The magnetization curve of the spin-½ Heisenberg chain of linked squares

Each cell n ∈ ℤ has spins aₙ, bₙ, cₙ and dₙ of length ½ (ħ = 1), and

H = H₀ − h Sᶻ_total, with H₀ = Σₙ [aₙ·bₙ + aₙ·cₙ + bₙ·dₙ + cₙ·dₙ + 0.5 dₙ·aₙ₊₁].

Bound M, the ground state's Sᶻ per cell, for h ≥ 0.

Bounds on energies, M and h are rounded outwards (lower ones down, upper ones up). Widths come from the printed bounds.

Let e(h) be the ground-state energy per cell. At h = 0.8, the translates of

K = a₂·b₂ + a₂·c₂ + b₂·d₂ + c₂·d₂ + 0.25 d₁·a₂ + 0.25 d₂·a₃ − 0.75 aᶻ₂ − 0.05 aᶻ₃ − 0.8 bᶻ₂ − 0.8 cᶻ₂ − 0.8 dᶻ₂

add up to H. The lowest sectors of K begin at −1.991 for total Sᶻ = −1 (15 states), −2.068 for 0 (20), −2.092 for 1 (15) and −1.760 for 2 (6). So e(0.8) ≥ −2.092.

Below, L ≤ e comes in the same way from clusters of up to ten spins, with the best added operator that cancels between translates. These are separate certificates, which are not printed, and L(0.8) = −2.02133 improves on the bound from K. A matrix-product state with ⟨H₀⟩ ≤ ε and magnetization m (both rounded safely) gives e ≤ U = ε − hm, rounded up. Reversing all spins shows that M ≥ 0 for h > 0. A ground state at h is a trial state at h′, so (h′ − h)M ≤ U(h) − L(h′), and the best h′ on each side gives the last column. A cluster certificate proves M = 2 for h > 2.281.

h | ε | m | U | L | proved M
0 | −2.02049 | 0 | −2.02049 | −2.02112 | within ±0.0011
0.2 | −2.02049 | 0 | −2.02049 | −2.02112 | 0 to 0.0014
0.4 | −2.02049 | 0 | −2.02049 | −2.02113 | 0 to 0.0021
0.6 | −2.02049 | 0 | −2.02049 | −2.02116 | 0 to 0.0042
0.8 | −2.02049 | 0 | −2.02049 | −2.02133 | 0 to 0.40
1 | −1.5763 | 0.5062 | −2.0825 | −2.099 | 0.30 to 0.72
1.2 | −1.2957 | 0.7616 | −2.2096 | −2.225 | 0.55 to 0.95
1.4 | −0.9943 | 1 | −2.3943 | −2.3985 | 0.84 to 1.01
1.6 | −0.9943 | 1 | −2.5943 | −2.598 | 0.979 to 1.019
1.8 | −0.9943 | 1 | −2.7943 | −2.798 | 0.98 to 1.15
2 | −0.4803 | 1.2653 | −3.0109 | −3.024 | 1.06 to 1.48
2.2 | 0.2456 | 1.6099 | −3.2961 | −3.3059 | 1.36 to 1.90
2.4 | 1.125 | 2 | −3.675 | −3.675 | 2

The trial energy −2.02049 exceeds L(0.8) by at most 0.00084, so M ≤ 0.00084/(0.8 − h) below 0.8. For 0 < h ≤ 0.6, this keeps M within 0 to 0.0042. The trial state at h = 0 has, averaged over n, ⟨aₙ·bₙ⟩ = −0.494, ⟨aₙ·cₙ⟩ = −0.494, ⟨bₙ·dₙ⟩ = −0.494, ⟨cₙ·dₙ⟩ = −0.494 and ⟨dₙ·aₙ₊₁⟩ = −0.086.

The trial energy −0.9943 − h exceeds L(1.4) by at most 0.0042 and L(1.8) by at most 0.0037, so 1 − 0.0042/(h − 1.4) ≤ M ≤ 1 + 0.0037/(1.8 − h) in between. For 1.5 ≤ h ≤ 1.7, this keeps M within 0.958 to 1.037, where 1 is 1/2 of saturation. The trial state at h = 1.4 has, averaged over n, ⟨aᶻₙ⟩ = 0.225, ⟨bᶻₙ⟩ = 0.275, ⟨cᶻₙ⟩ = 0.275, ⟨dᶻₙ⟩ = 0.225, ⟨aₙ·bₙ⟩ = −0.242, ⟨aₙ·cₙ⟩ = −0.242, ⟨bₙ·dₙ⟩ = −0.242, ⟨cₙ·dₙ⟩ = −0.242 and ⟨dₙ·aₙ₊₁⟩ = −0.052.

At h = 0.4, the rows 0 and 0.8 give (−2.02112 + 2.02049)/0.4 ≤ M ≤ (−2.02049 + 2.02133)/0.4. That interval depends on the cluster (a run of sites in the order a₁, b₁, c₁, d₁, a₂, …) as follows.

best of up to three clusters of each length, by the sum of both L | L(0) | L(0.8) | M(0.4) | width, as a part of saturation | time
a₁…a₂ | −2.047 | −2.123 | 0 to 0.26 | 13% | 0.06 s
a₁…b₂ | −2.047 | −2.095 | 0 to 0.19 | 9.5% | 0.1 s
a₁…c₂ | −2.0259 | −2.037 | 0 to 0.042 | 2.1% | 0.2 s
a₁…d₂ | −2.0259 | −2.0277 | 0 to 0.019 | 0.95% | 0.4 s
a₁…a₃ | −2.0215 | −2.0217 | 0 to 0.0031 | 0.16% | 2 s
first table (up to 10 spins) | −2.02112 | −2.02133 | 0 to 0.0021 | 0.11% | 9 s

The rounded table can't prove an exactly flat plateau, but it limits how wide one can be. A state of magnetization M has ⟨H₀⟩ ≥ L + hM for every row of the first table. To be a ground state it must lie at or below every trial energy, which is possible only between the fields listed here for chosen values of M.

M | ⟨H₀⟩ ≥ | lowest h | highest h
0 | −2.02112 | 0 | (−1.5763 + 2.02112)/0.5062 ≤ 0.88
1 | −0.998 | (−0.998 + 1.2957)/(1 − 0.7616) ≥ 1.24 | (−0.4803 + 0.998)/(1.2653 − 1) ≤ 1.96